Lowest level of a quantum-well structure with 100 meV barriers

In this cross-section the outer rectangles reach to infinity. The inner columns are 4, 3 and 8 nm wide, and the inner rows, from the top, 4 and 8 nm high.

  1   [2]  [3]   4    5
  6    7   [8]   9   10
[11] [12] [13] [14] [15]
 16  [17]  18  [19]  20

Brackets mark the well material, with V = 0 and effective mass m = 0.35. Elsewhere V = 100 meV and m = 0.4. Bound the lowest level E of −∇·c∇ + V in the plane, where c = (38.1/m) meV·nm², and its binding energy below the continuum of the quantum wells. Where is the coarse lower bound's slack?

Bounds, including those on the binding energy, are rounded outwards (lower ones down, upper ones up). Gaps and binding energies come from the printed bounds.

In meV and nm, c = 108.9 in the well and 95.25 outside. Motion along any one column or row costs at least that line's one-dimensional lowest level ε.

line | well widths | ε ≥
column 1, 6, 11, 16 | 8 nm | 10.2
column 2, 7, 12, 17 | unbounded and unbounded | 0
column 3, 8, 13, 18 | unbounded | 0
column 4, 9, 14, 19 | unbounded | 0
column 5, 10, 15, 20 | 8 nm | 10.2
row 1, 2, 3, 4, 5 | 7 nm | 12.5
row 6, 7, 8, 9, 10 | 3 nm | 37.4
row 11, 12, 13, 14, 15 | unbounded | 0
row 16, 17, 18, 19, 20 | 4 nm and 8 nm | 10.1

The outermost lines put the continuum's edge between 10.1950 and 10.1951. With ε as the potential along the other axis, and the smaller c throughout, the adiabatic bound is E ≥ 2.0 by columns and 5.4 by rows. Hard walls around an 8 nm strip give E ≤ 108.9×π²/64 ≤ 16.8, too high to show binding.

Hersch's method gives each shared border its own number p, and adds p∫ψ² over that border to the energy on one side and −p∫ψ² on the other, which changes nothing in total. Each rectangle then separates into intervals with these Robin coefficients at their ends (c∂ψ/∂n + pψ = 0), and E is at least the lowest rectangle's level. The table gives each interval's two coefficients and its ground state, with rounded constants and coordinates measured within the rectangle, and adds up the exact levels, each rounded down.

rectangle | x ends: ground state | y ends: ground state | level ≥
1 | (open, −93.6): exp(0.983x) | (−5.8, open): exp(−0.0609y) | 100 − 92.0 − 0.4 = 7.6
2 | (93.6, −6.2): sin(0.265x + 0.30) | (−1.4, open): exp(−0.0129y) | 7.6 − 0.1 = 7.5
3 | (6.2, 91.8): sin(0.416(3−x) + 0.46) | (−35, open): exp(−0.322y) | 18.8 − 11.3 = 7.5
4 | (−91.8, 0): cosh(0.964(8−x)) | (−19.1, open): exp(−0.201y) | 100 − 88.5 − 3.9 = 7.6
5 | (0, open): 1 | (−93.8, open): exp(−0.985y) | 100 − 92.4 = 7.6
6 | (open, −4.2): exp(0.0441x) | (−93.6, 5.8): cosh(0.983(4−y) + 0.062) | 100 − 0.2 − 92.2 = 7.6
7 | (4.2, −55.4): cosh(0.591x + 0.075) | (−74.8, 1.4): cosh(0.788(4−y) + 0.019) | 100 − 33.3 − 59.2 = 7.5
8 | (55.4, 34.9): cos(0.473x − 0.82) | (−42.3, 35): cosh(0.392(4−y) + 1.2) | 24.3 − 16.8 = 7.5
9 | (−34.9, 0.8): cosh(0.368(8−x) + 0.023) | (−86.9, 19.1): cosh(0.913(4−y) + 0.22) | 100 − 13.0 − 79.5 = 7.5
10 | (−0.8, open): exp(−0.00840x) | (−93.8, 93.8): exp(−0.985y) | 100 − 0.1 − 92.4 = 7.5
11 | (open, −15.3): exp(0.141x) | (74.5, 93.6): sin(0.299(8−y) + 0.33) | −2.2 + 9.7 = 7.5
12 | (15.3, −9.7): sin(0.0178x + 0.13) | (36.9, 74.8): sin(0.264(8−y) + 0.37) | 0.03 + 7.5 = 7.53
13 | (9.7, −6.3): cos(0.0714x − 0.90) | (48.1, 42.3): sin(0.255y + 0.52) | 0.5 + 7.0 = 7.5
14 | (6.3, 13.2): cos(0.139x − 0.39) | (13.4, 86.9): sin(0.225(8−y) + 0.27) | 2.1 + 5.4 = 7.5
15 | (−13.2, open): exp(−0.121x) | (59.3, 93.8): sin(0.291(8−y) + 0.33) | −1.7 + 9.2 = 7.5
16 | (open, −57): exp(0.598x) | (open, −74.5): exp(0.782y) | 100 − 34.2 − 58.3 = 7.5
17 | (57, 52): cos(0.430x − 0.88) | (open, −36.9): exp(0.339y) | 20.1 − 12.6 = 7.5
18 | (−52, −75.9): cosh(0.845x − 0.77) | (open, −48.1): exp(0.505y) | 100 − 68.0 − 24.3 = 7.7
19 | (75.9, 72.6): sin(0.292x + 0.40) | (open, −13.4): exp(0.123y) | 9.2 − 1.7 = 7.5
20 | (−72.6, open): exp(−0.762x) | (open, −59.3): exp(0.623y) | 100 − 55.4 − 37.0 = 7.6

Hence E ≥ 7.5, set by rectangles 2, 3, 7, 8, 9, 10, 11, 13, 14, 15, 16, 17 and 19. Subdividing tightens this. Each row below uses the optimal p on its grid for the lower bound, and Rayleigh–Ritz with piecewise biquadratic functions for the upper one. Those end in exponential tails.

parts per inner side | per open side | numbers p | lower | upper | gap/binding | time
1 | 1 | 31 | 7.608 | 9.106 | 70% | 6 ms
2 | 2 | 142 | 7.894 | 8.138 | 11% | 20 ms
4 | 4 | 604 | 8.005 | 8.068 | 3.0% | 60 ms
8 | 8 | 2488 | 8.046 | 8.063 | 0.80% | 0.4 s
16 | 17 | 10676 | 8.0582 | 8.0625 | 0.20% | 4.4 s

It binds by 2.1325 to 2.1369 meV (the table divides by the first), where the adiabatic bound allows 4.8 and the certificate 2.7.

With undivided rectangles, the best p makes all 20 levels equal, and their Lagrange multipliers act as probabilities. On the best trial state the 20 inequalities have a total slack of 8.0625 − 7.608 ≈ 0.45. The shares, uncertified, are:

rectangle | multiplier | trial probability | slack
14 | 38.4% | 41.7% | 21.8%
19 | 21.7% | 19.2% | 11.9%
15 | 12.8% | 11.4% | 8.3%
13 | 11.4% | 11.4% | 9.3%
12 | 8.1% | 8.5% | 2.2%
11 | 4.4% | 4.8% | 1.0%
17 | 0.8% | 0.7% | 2.0%
18 | 0.5% | 0.6% | 11.2%
20 | 0.4% | 0.5% | 20.4%
8 | 0.7% | 0.5% | 1.2%
9 | 0.3% | 0.3% | 5.1%
7 | 0.1% | 0.1% | 2.1%
16 | 0.1% | 0.1% | 2.9%
the other seven together | 0.3% | 0.2% | 0.6%